A Landau-level droplet of twelve bosons at L = 4 with contact repulsion: bounds from pair numbers

Twelve bosons in the plane are restricted to one Landau level, with orbitals of angular momentum 0, 1, 2, … and total angular momentum L = 4, which leaves 5 states. A pair of relative angular momentum m (even) has the energy V_m = 1 at m = 0 and 0 beyond. Bound the least interaction energy E.

After allowing for any numerical error, bounds are rounded outwards (lower ones down, upper ones up).

The energy is Σ V_m n_m, where n_m ≥ 0 is the mean number of pairs with that m, so conditions on the n_m bound it from below. The m of the 66 pairs sum to 12/2 times the part of L that isn't in the centre of mass, so Σ m n_m ≤ 12·4/2 = 24, a mean m ≤ 4/11. The optimum, on the convex hull of V_m, is n₀ = 54 and n₂ = 12, with V₀ = 1 and V₂ = 0, so E ≥ 54·1 + 12·0 → 54.00.

The guiding-centre structure factor at wave number √x is a mean square. Averaged over directions, that says S(x) = 6 exp(x/2) + Σ n_m L_m(x) ≥ 0, with Laguerre's L_m. That optimum satisfies this at all 19 points tried, so nothing is gained.

From above, the best single configuration, in the orbitals 0¹⁰ 2² (exponents are occupations), has n₀, n₂, n₄ ≈ 55.38, 10.25, 0.38 and, from all its unrounded n_m, E ≤ 55.38. Diagonalization gives 54.00, 12.00, 0 and E ≤ 54.01. So the pair bound is already sharp, to within 10⁻⁶ before rounding.

For L = 1 to 6, the best of these methods, rerun at each L, put E in [66.00, 66.01], [60.00, 60.01], [57.00, 57.01], [54.00, 54.01], [51.00, 51.01], [48.00, 48.01]. So it falls strictly on reaching L = 2, 3, 4, 5 and 6, where the lowest state can't be a centre-of-mass excitation.